Certifying the spin gap of a C₁₂H₈ non-Kekulé diradical with two squares and one hexagon in the Pariser–Parr–Pople model

The molecule is C₁₂H₈, with the SMILES [CH2]C1=CC2=CC3=CC([CH2])=C3C=C12. Its 12 carbons, numbered in that order, have one π orbital each, and the 14 bonds are 1–2–…–9, 10–11–12, 2–12, 4–12, 6–10 and 8–10. The Hamiltonian is H = −t Σ hᵢⱼ + U Σ nᵢ↑nᵢ↓ + Σ Vᵢⱼ(nᵢ − 1)(nⱼ − 1), where hᵢⱼ = Σσ (c†ᵢσ cⱼσ + h.c.) hops along a bond. Here t = 2.4 eV and U = 11.26 eV. The geometry is idealized as flat, with bonds of 1.4 Å, regular rings and radial bonds from the rings. The last sum has each pair of atoms once. At r Å apart, Vᵢⱼ is Ohno's form U/√(1 + (Ur/14.4)²) rounded to 0.01 eV, which at the shortest distances gives 7.59 eV at 1.40 Å, 6.11 eV at 1.98 Å and 5.25 eV at 2.425 Å.

For 12 π electrons in this finite lattice model, E(S) is the lowest energy with total spin S. Which spin lies lowest, and by how much?

Bounds are rounded outwards (lower ones down, upper ones up). Gaps and ratios come from the rounded numbers.

The Hückel levels are ±6.095, ±5.126, ±2.988, ±2.400, ±1.589 and 0 (twice) eV, so 12 free electrons leave an open shell, with two in the two orbitals at 0 eV. That level is spanned by |1⟩ − |3⟩ + |5⟩ − |7⟩ + |9⟩ and |3⟩ − |7⟩ + |10⟩ − |12⟩. Atoms 1, 3, 5, 7, 9, 10 and 12 form one sublattice, against five in the other, so Ovchinnikov's rule suggests S = 1. The table has the first four of the seven possible spins.

S | multiplets | free electrons | E(S) ≤ (Lanczos vector)
0 | 226,512 | −36.40 | −25.834
1 | 382,239 | −36.40 | −26.241
2 | 196,625 | −33.22 | −23.745
3 | 44,044 | −28.42 | −20.321

The trial states suggest Δ = E(0) − E(1) ≈ 0.407 eV, but a positive lower bound on Δ needs a lower bound on E(0) above −26.241 eV. We minimize ⟨H⟩ over moments for which ⟨A†B⟩ is a positive semidefinite matrix, and verify the dual solution in interval arithmetic. The sector enters as ⟨A†Z⟩ = 0 for Z = Σnᵢ − 12 and the total Sᶻ − S and S⁺, which annihilate a multiplet's top state. Moments are averaged over particle–hole conjugation and the symmetry (1↔9, 2↔8, 3↔7, 4↔6, 10↔12). Rung 0 draws A and B from 1, cᵢσ, nᵢ, nᵢ↑nᵢ↓, cᵢ↑cᵢ↓ and the spins Sᵢ, and each later rung adds a family, all together with adjoints, spin-rotated images and i ↔ j.

rung | added | moments | seconds | E(0) ≥ | E(1) ≥ | Δ ≥ | Δ ≤
0 | – | 169 and 297 | 0.3 | −36.398 | −36.398 | −10.157 | 10.564
1 | nᵢ↓cᵢ↑ on the 12 atoms | 218 and 400 | 0.4 | −31.673 | −31.199 | −5.432 | 5.365
2 | c†ᵢσ cⱼσ′ and cᵢσ cⱼσ′ on the 14 bonds | 540 and 1122 | 2.8 | −29.358 | −28.597 | −3.117 | 2.763
3 | Sᶻᵢcⱼ↑ + S⁻ᵢcⱼ↓ on the 14 bonds | 749 and 1547 | 5.8 | −28.244 | −27.947 | −2.003 | 2.113
4 | nᵢcⱼ↑ on the 14 bonds | 1096 and 2256 | 16 | −27.578 | −27.344 | −1.337 | 1.510
5 | c†ⱼ↓cᵢ↑cᵢ↓ on the 14 bonds | 1581 and 3239 | 35 | −27.471 | −27.222 | −1.230 | 1.388

No rung proves Δ > 0: the last leaves 1.637 eV between the bounds on E(0), which is 4.0 times the expected gap. The differences of each rung's two lower bounds, −0.474, −0.761, −0.297, −0.234 and −0.249 eV from rung 1 on, are only estimates, and rungs 1, 2, 3, 4 and 5 have the sign opposite to the trial states'.

Fixing Sᶻ = 0 alone could never prove this order, since the triplet has such a component too. At rung 3 the bound with no condition on the spin is −28.269 eV, against −28.244 eV for S = 0.

Some uncertified moments at rung 5, beside the symmetry-averaged trial states', are:

moment | S = 0, optimum | S = 0, trial | S = 1, optimum | S = 1, trial
⟨Sᶻ₁⟩ | 0.000 | 0.000 | 0.147 | 0.141
⟨Sᶻ₂⟩ | 0.000 | 0.000 | −0.034 | −0.059
⟨Sᶻ₃⟩ | 0.000 | 0.000 | 0.247 | 0.300
⟨Sᶻ₄⟩ | 0.000 | 0.000 | −0.028 | −0.074
⟨Sᶻ₅⟩ | 0.000 | 0.000 | 0.101 | 0.142
⟨Sᶻ₁₀⟩ | 0.000 | 0.000 | 0.131 | 0.155
⟨Sᶻ₁₁⟩ | 0.000 | 0.000 | −0.028 | −0.068
⟨h₁₂⟩ | 1.448 | 1.597 | 1.447 | 1.559
⟨h₂₃⟩ | 0.894 | 0.822 | 0.888 | 0.819
⟨h₂,₁₂⟩ | 0.673 | 0.500 | 0.656 | 0.562
⟨h₃₄⟩ | 0.946 | 0.682 | 0.933 | 0.925
⟨h₄₅⟩ | 1.180 | 1.205 | 1.173 | 1.156
⟨h₄,₁₂⟩ | 0.877 | 1.079 | 0.879 | 0.905
⟨h₁₀,₁₁⟩ | 1.229 | 1.243 | 1.227 | 1.244
electrons per orbital at −2.400 | 1.917 | 1.889 | 1.907 | 1.903
electrons per orbital at −1.589 | 1.845 | 1.836 | 1.810 | 1.849
electrons per orbital at 0.000 | 1.000 | 1.000 | 1.000 | 1.000
electrons per orbital at 1.589 | 0.155 | 0.164 | 0.190 | 0.151

For the plain Hubbard model on the same graph, in units of t, the first rungs give these lower bounds on Δ.

model | E(1) ≤ | E(0) ≤ | difference | rung 1 | rung 2 | rung 3 | rung 4
Hubbard, U = 1t | −12.544 | −12.438 | 0.106 | −0.378 | −0.378 | −0.154 | −0.147
Hubbard, U = 2t | −10.361 | −10.183 | 0.178 | −0.782 | −0.782 | −0.306 | −0.293
Hubbard, U = 4t | −7.235 | −7.026 | 0.209 | −1.362 | −1.357 | −0.496 | −0.472